Limits on short-range order in an alloy on the square lattice

The infinite square lattice consists of the integer points (x, y), with metric R² = x² + y². A fraction θ of the sites hold solute atoms (n = 1), and the rest host atoms (n = 0). Each symmetry class of pairs has a mean P = ⟨nᵢnⱼ⟩ and a Warren–Cowley parameter α = (P − θ²)/(θ − θ²).

class | R² | example | pairs per site
1 | 1 | (0,0) to (1,0) | 2
2 | 2 | (0,0) to (1,1) | 2
3 | 4 | (0,0) to (2,0) | 2

Bound α₃ from both sides, over all arrangements with (θ, α₁, α₂) = (1/2, −0.8, 0.7), (1/3, 0.7, 0.4), (1/2, 0, −0.3), (2/5, −0.15, 0.35), (2/5, 0, −0.5), (1/5, 0.1, −0.25), (1/2, −0.25, −0.5), (1/4, −0.3, −0.15) or (1/4, −0.25, 0.3).

An inequality that holds in every state of a small cluster can be averaged over all the cluster's symmetry images. That makes it a linear constraint on the moments (θ, P₁, P₂, P₃) in any configuration, periodic or not. Below, a, b, c, … are the values on a cluster's sites, in order, and brackets give the classes of their pairs. Coexisting domains of periodic structures attain any weighted mean of their moments.

For (1/2, −0.8, 0.7), P = (1 + α)/4.
Trivially P₁ ≥ 0, so α₁ ≥ −1. Let I be solute atoms only where x + y ≡ 0 mod 2 (2-site √2×√2 cell), with moments (1/2, 0, 1/2, 1/2). Pure I attains it.
On the pair a (0,0), b (1,0) [in class 1], L₁ = ⟨b(1−a)⟩ = θ − P₁ ≥ 0.
P₁ = θ − L₁ ≤ 1/2, so α₁ ≤ 1. Let II be the pure host, with moments (0, 0, 0, 0). Let III be the pure solute, with moments (1, 1, 1, 1). The mixture (1/2) II + (1/2) III attains it.

Now fix α₁ = −0.8, so that P₁ = 1/20.
On the right triangle a (0,0), b (1,0), c (0,1) [ab, ac in class 1; bc in 2], the integer N = a+b+c has ⟨N⟩ = 3θ and ⟨N²⟩ = 3θ + 4P₁ + 2P₂, so (N−1)(N−2) ≥ 0 gives L₂ = 1 − 3θ + 2P₁ + P₂ ≥ 0.
P₂ = 3θ + L₂ − 1 − 2P₁ ≥ 2/5, so α₂ ≥ 3/5. Let IV be solute atoms only where y ≡ 0 mod 2 (2-site cell), with moments (1/2, 1/4, 0, 1/2). The mixture (4/5) I + (1/5) IV attains it.
On (0,0), (1,1) [in class 2], L₃ = ⟨a(1−b)⟩ = θ − P₂ ≥ 0.
P₂ = θ − L₃ ≤ 1/2, so α₂ ≤ 1. The mixture (1/20) II + (9/10) I + (1/20) III attains it.

Now fix α₂ = 0.7, so that P₁ = 1/20 and P₂ = 17/40.
On (0,0), (1,0), (2,0) [ab, bc in 1; ac in 3], (a+b+c−1)(a+b+c−2) ≥ 0 gives L₄ = 1 − 3θ + 2P₁ + P₃ ≥ 0.
P₃ = 3θ + L₄ − 1 − 2P₁ ≥ 2/5, so α₃ ≥ 3/5. Let V be solute atoms only where 2x + y ≡ 0, 1 mod 4 (4-site cell), with moments (1/2, 1/8, 1/4, 1/4). Let VI be solute atoms only where x − y ≡ 0, 1 mod 4 (4-site cell), with moments (1/2, 1/4, 1/4, 0). The mixture (7/10) I + (1/5) V + (1/10) VI attains it.
On (0,0), (2,0) [in class 3], L₅ = ⟨b(1−a)⟩ = θ − P₃ ≥ 0.
P₃ = θ − L₅ ≤ 1/2, so α₃ ≤ 1. The mixture (1/80) II + (33/40) I + (3/20) IV + (1/80) III attains it. These bounds on α₃ span 20% of a lone pair's range, −1 to 1. They rule out α₃ = 0.

For (1/3, 0.7, 0.4), P = (1 + 2α)/9, so P₁ = 4/15 and P₂ = 1/5.
On the sites of L₄, (a−b+c)(a−b+c−1) ≥ 0 gives L₆ = θ − 2P₁ + P₃ ≥ 0.
P₃ = 2P₁ + L₆ − θ ≥ 1/5, so α₃ ≥ 2/5. Let VII be solute atoms only where y ≡ 0, 1 mod 4 (4-site cell), with moments (1/2, 3/8, 1/4, 1/4). The mixture (2/5) II + (8/15) VII + (1/15) III attains it.
P₃ = θ − L₅ ≤ 1/3, so α₃ ≤ 1. The mixture (8/15) II + (4/15) IV + (1/5) III attains it. These bounds on α₃ span 40% of a lone pair's range, −1/2 to 1. They rule out α₃ = 0.

For (1/2, 0, −0.3), P = (1 + α)/4, so P₁ = 1/4 and P₂ = 7/40.
On (0,0), (2,0), (1,1) [ac, bc in 2; ab in 3], (a+b+c−1)(a+b+c−2) ≥ 0 gives L₇ = 1 − 3θ + 2P₂ + P₃ ≥ 0.
P₃ = 3θ + L₇ − 1 − 2P₂ ≥ 3/20, so α₃ ≥ −2/5. The mixture (3/10) IV + (7/10) VI attains it.
P₃ = θ − L₅ ≤ 1/2, so α₃ ≤ 1. The mixture (7/80) II + (7/40) I + (13/20) IV + (7/80) III attains it. These bounds on α₃ span 70% of a lone pair's range, −1 to 1.

For (2/5, −0.15, 0.35), P = (4 + 6α)/25, so P₁ = 31/250 and P₂ = 61/250.
On the sites of L₇, (a+b−c)(a+b−c−1) ≥ 0 gives L₈ = θ − 2P₂ + P₃ ≥ 0.
P₃ = 2P₂ + L₈ − θ ≥ 11/125, so α₃ ≥ −3/10. Let VIII be solute atoms only where x − y ≡ 0 mod 3 (3-site cell), with moments (1/3, 0, 1/6, 0). The mixture (17/125) II + (24/125) VIII + (22/125) I + (62/125) VI attains it.
P₃ = θ − L₅ ≤ 2/5, so α₃ ≤ 1. The mixture (123/500) II + (99/250) I + (39/125) IV + (23/500) III attains it. These bounds on α₃ span 78% of a lone pair's range, −2/3 to 1.

For (2/5, 0, −0.5), P = (4 + 6α)/25, so P₁ = 4/25 and P₂ = 1/25.
On the square a (0,−1), b (−1,0), c (1,0), d (0,1) [ab, ac, bd, cd in 2; ad, bc in 3], N = a+b+c+d has ⟨N⟩ = 4θ and ⟨N²⟩ = 4θ + 8P₂ + 4P₃, so (N−1)(N−2) ≥ 0 gives L₉ = 1 − 4θ + 4P₂ + 2P₃ ≥ 0.
P₃ = (4θ + L₉ − 1 − 4P₂)/2 ≥ 11/50, so α₃ ≥ 1/4. Let IX be solute atoms only at (0,0), (1,2), with periods (2,2), (2,−2) (8-site 2√2×2√2 cell), with moments (1/4, 1/16, 0, 0). Let X be solute atoms only where 2x − y ≡ 0, 2 mod 5 (5-site √5×√5 cell), with moments (2/5, 1/10, 1/10, 1/10). Let XI be solute atoms only where 6x − y ≡ 0, 1, 4, 5, 8, 11 mod 14 (14-site cell), with moments (3/7, 1/7, 5/28, 0). The mixture (8/25) IX + (1/15) X + (14/75) XI + (32/75) IV attains it.
P₃ = θ − L₅ ≤ 2/5, so α₃ ≤ 1. Let XII be solute atoms only at (0,0), with periods (2,0), (0,2) (4-site 2×2 cell), with moments (1/4, 0, 0, 1/4). The mixture (3/25) II + (4/25) XII + (2/25) I + (16/25) IV attains it. These bounds on α₃ span 45% of a lone pair's range, −2/3 to 1. They rule out α₃ = 0.

For (1/5, 0.1, −0.25), P = (1 + 4α)/25, so P₁ = 7/125 and P₂ = 0.
On the centred square a (0,−1), b (−1,0), c (0,0), d (1,0), e (0,1) [ac, bc, cd, ce in 1; ab, ad, be, de in 2; ae, bd in 3], N = a+b−c+d+e has ⟨N⟩ = 3θ and ⟨N²⟩ = 5θ − 8P₁ + 8P₂ + 4P₃, so N(N−1) ≥ 0 gives L₁₀ = θ − 4P₁ + 4P₂ + 2P₃ ≥ 0.
P₃ = (4P₁ + L₁₀ − θ − 4P₂)/2 ≥ 3/250, so α₃ ≥ −7/40. Let XIII be solute atoms only where y ≡ 0 mod 3 (3-site cell), with moments (1/3, 1/6, 0, 1/6). The mixture (28/125) II + (88/125) IX + (9/125) XIII attains it.
P₃ = θ − L₅ ≤ 1/5, so α₃ ≤ 1. The mixture (53/125) II + (44/125) XII + (28/125) IV attains it. These bounds on α₃ span 94% of a lone pair's range, −1/4 to 1.

For (1/2, −0.25, −0.5), P = (1 + α)/4, so P₁ = 3/16 and P₂ = 1/8.
On the sites of L₁₀, N = a+b+c+d+e has ⟨N⟩ = 5θ and ⟨N²⟩ = 5θ + 8P₁ + 8P₂ + 4P₃, so (N−2)(N−3) ≥ 0 gives L₁₁ = 3 − 10θ + 4P₁ + 4P₂ + 2P₃ ≥ 0.
P₃ = (10θ + L₁₁ − 3 − 4P₁ − 4P₂)/2 ≥ 3/8, so α₃ ≥ 1/2. The mixture (1/2) V + (1/2) IV attains it.
P₃ = θ − L₅ ≤ 1/2, so α₃ ≤ 1. The mixture (1/4) I + (3/4) IV attains it. These bounds on α₃ span 25% of a lone pair's range, −1 to 1. They rule out α₃ = 0.

For (1/4, −0.3, −0.15), P = (1 + 3α)/16, so P₁ = 1/160 and P₂ = 11/320.
On the sites of L₁₀, N = a+b+c+d+e has ⟨N⟩ = 5θ and ⟨N²⟩ = 5θ + 8P₁ + 8P₂ + 4P₃, so (N−1)(N−2) ≥ 0 gives L₁₂ = 1 − 5θ + 4P₁ + 4P₂ + 2P₃ ≥ 0.
P₃ = (5θ + L₁₂ − 1 − 4P₁ − 4P₂)/2 ≥ 7/160, so α₃ ≥ −1/10. Let XIV be solute atoms only where 2x − y ≡ 0 mod 5 (5-site √5×√5 cell), with moments (1/5, 0, 0, 0). Let XV be solute atoms only where 2x + y ≡ 0 mod 4 (4-site cell), with moments (1/4, 0, 0, 1/8). The mixture (11/32) XIV + (7/20) XV + (1/10) IX + (33/160) VIII attains it.
P₃ = θ − L₅ ≤ 1/4, so α₃ ≤ 1. The mixture (3/32) II + (13/16) XII + (11/160) I + (1/40) IV attains it. These bounds on α₃ span 83% of a lone pair's range, −1/3 to 1.

For (1/4, −0.25, 0.3), P = (1 + 3α)/16, so P₁ = 1/64 and P₂ = 19/160.
Trivially P₃ ≥ 0, so α₃ ≥ −1/3. The mixture (153/560) II + (3/140) IX + (339/560) VIII + (1/10) XI attains it.
P₃ = θ − L₅ ≤ 1/4, so α₃ ≤ 1. The mixture (3/10) II + (2/5) XII + (19/80) I + (1/16) IV attains it. These bounds on α₃ span 100% of a lone pair's range, −1/3 to 1.

The searches whose results were kept took 0.02 s, with candidate clusters and inequalities already listed.